Testing eleven moments of five fermion modes

The c are fermion operators, and n = c†c. Does any state have these means?
  (a) ⟨n₁⟩ = 0.92, ⟨n₃⟩ = 0.96, ⟨n₁n₄⟩ = 0.24, ⟨n₁n₅⟩ = 0.24, ⟨n₂n₃⟩ = 0.72, ⟨n₂n₅⟩ = 0.08, ⟨n₃n₅⟩ = 0.04, ⟨n₄n₅⟩ = 0, ⟨n₁c†₃c₅⟩ = 0.4, ⟨c†₁c†₂c₄c₃⟩ = 0.2, ⟨c†₁c†₂c₅c₄⟩ = −0.42
  (b) ⟨n₁⟩ = 0.7, ⟨n₃⟩ = 0.5, ⟨n₁n₄⟩ = 0.35, ⟨n₁n₅⟩ = 0.05, ⟨n₂n₃⟩ = 0.25, ⟨n₂n₅⟩ = 0.35, ⟨n₃n₅⟩ = 0.3, ⟨n₄n₅⟩ = 0.05, ⟨n₁c†₃c₅⟩ = −0.45, ⟨c†₁c†₂c₄c₃⟩ = 0.2, ⟨c†₁c†₂c₅c₄⟩ = −0.15
  (c) ⟨n₁⟩ = 0.4, ⟨n₃⟩ = 0.5, ⟨n₁n₄⟩ = 0.1, ⟨n₁n₅⟩ = 0.3, ⟨n₂n₃⟩ = 0, ⟨n₂n₅⟩ = 0, ⟨n₃n₅⟩ = 0.1, ⟨n₄n₅⟩ = 0.1, ⟨n₁c†₃c₅⟩ = 0, ⟨c†₁c†₂c₄c₃⟩ = −0.2, ⟨c†₁c†₂c₅c₄⟩ = −0.1
  (d) ⟨n₁⟩ = 0.1, ⟨n₃⟩ = 0.25, ⟨n₁n₄⟩ = 0.1, ⟨n₁n₅⟩ = 0.05, ⟨n₂n₃⟩ = 0, ⟨n₂n₅⟩ = 0.1, ⟨n₃n₅⟩ = 0.2, ⟨n₄n₅⟩ = 0.65, ⟨n₁c†₃c₅⟩ = −0.1, ⟨c†₁c†₂c₄c₃⟩ = 0.15, ⟨c†₁c†₂c₅c₄⟩ = 0.15

(a) For A = x₁·n₁c₂ + x₂·c†₁c₅c₄ + x₃·c†₃c₅c₂ with real x, every state has ⟨A†A + AA†⟩ = xᵀMx ≥ 0 (the T2 condition). Here Mᵢⱼ is the real part of ⟨Oᵢ†Oⱼ + OⱼOᵢ†⟩, for the operators O in A. The given means are real, so the adjoint of each operator has the same mean:
  M₁₁ = ⟨n₁⟩; M₁₂ = −⟨c†₁c†₂c₅c₄⟩; M₁₃ = ⟨n₁c†₃c₅⟩
  M₂₂ = ⟨n₁⟩ − ⟨n₁n₄⟩ − ⟨n₁n₅⟩ + ⟨n₄n₅⟩; M₂₃ = −⟨c†₁c†₂c₄c₃⟩
  M₃₃ = ⟨n₃⟩ − ⟨n₂n₃⟩ + ⟨n₂n₅⟩ − ⟨n₃n₅⟩
With the given numbers, M = [[0.92, 0.42, 0.4], [0.42, 0.44, −0.2], [0.4, −0.2, 0.28]]. No principal 2 × 2 minor is negative. Completing squares,
  50xᵀMx = (2/7)(10x₁ − 5x₂ + 7x₃)² + (13/56)(19x₁ + 8x₂)² − (531/8)x₁².

The squared forms are independent, so a negative coefficient makes xᵀMx negative for some x, and no state has these means. For example, A = n₁c₂ − c†₁c₅c₄ − c†₃c₅c₂ demands 2⟨n₁⟩ + ⟨n₃⟩ − ⟨n₁n₄⟩ − ⟨n₁n₅⟩ − ⟨n₂n₃⟩ + ⟨n₂n₅⟩ − ⟨n₃n₅⟩ + ⟨n₄n₅⟩ − 2⟨n₁c†₃c₅⟩ − 2⟨c†₁c†₂c₄c₃⟩ + 2⟨c†₁c†₂c₅c₄⟩ ≥ 0, but 2·0.92 + 0.96 − 0.24 − 0.24 − 0.72 + 0.08 − 0.04 − 2·0.4 − 2·0.2 + 2·(−0.42) = −0.4.

(b) With the given numbers, M = [[0.7, 0.15, −0.45], [0.15, 0.35, −0.2], [−0.45, −0.2, 0.3]]. Completing squares,
  20xᵀMx = (1/6)(−9x₁ − 4x₂ + 6x₃)² + (1/2)(x₁ − 6x₂)² − (41/3)x₂².

No state has these means: A = n₁c₂ + c†₁c₅c₄ + 2c†₃c₅c₂ demands 2⟨n₁⟩ + 4⟨n₃⟩ − ⟨n₁n₄⟩ − ⟨n₁n₅⟩ − 4⟨n₂n₃⟩ + 4⟨n₂n₅⟩ − 4⟨n₃n₅⟩ + ⟨n₄n₅⟩ + 4⟨n₁c†₃c₅⟩ − 4⟨c†₁c†₂c₄c₃⟩ − 2⟨c†₁c†₂c₅c₄⟩ ≥ 0, but 2·0.7 + 4·0.5 − 0.35 − 0.05 − 4·0.25 + 4·0.35 − 4·0.3 + 0.05 + 4·(−0.45) − 4·0.2 − 2·(−0.15) = −0.05.

(c) With the given numbers, M = [[0.4, 0.1, 0], [0.1, 0.1, 0.2], [0, 0.2, 0.4]]. Completing squares,
  10xᵀMx = (x₂ + 2x₃)² + (1/4)(4x₁ + x₂)² − (1/4)x₂².

No state has these means: A = n₁c₂ − 3c†₁c₅c₄ + c†₃c₅c₂ demands 10⟨n₁⟩ + ⟨n₃⟩ − 9⟨n₁n₄⟩ − 9⟨n₁n₅⟩ − ⟨n₂n₃⟩ + ⟨n₂n₅⟩ − ⟨n₃n₅⟩ + 9⟨n₄n₅⟩ + 2⟨n₁c†₃c₅⟩ + 6⟨c†₁c†₂c₄c₃⟩ + 6⟨c†₁c†₂c₅c₄⟩ ≥ 0, but 10·0.4 + 0.5 − 9·0.1 − 9·0.3 − 0.1 + 9·0.1 + 6·(−0.2) + 6·(−0.1) = −0.1.

(d) With the given numbers, M = [[0.1, −0.15, −0.1], [−0.15, 0.6, −0.15], [−0.1, −0.15, 0.15]]. Completing squares,
  20xᵀMx = (1/2)(2x₁ − 3x₂ − 2x₃)² + (−6x₂ + x₃)² − (57/2)x₂².

No state has these means: A = 2n₁c₂ + c†₁c₅c₄ + c†₃c₅c₂ demands 5⟨n₁⟩ + ⟨n₃⟩ − ⟨n₁n₄⟩ − ⟨n₁n₅⟩ − ⟨n₂n₃⟩ + ⟨n₂n₅⟩ − ⟨n₃n₅⟩ + ⟨n₄n₅⟩ + 4⟨n₁c†₃c₅⟩ − 2⟨c†₁c†₂c₄c₃⟩ − 4⟨c†₁c†₂c₅c₄⟩ ≥ 0, but 5·0.1 + 0.25 − 0.1 − 0.05 + 0.1 − 0.2 + 0.65 + 4·(−0.1) − 2·0.15 − 4·0.15 = −0.15.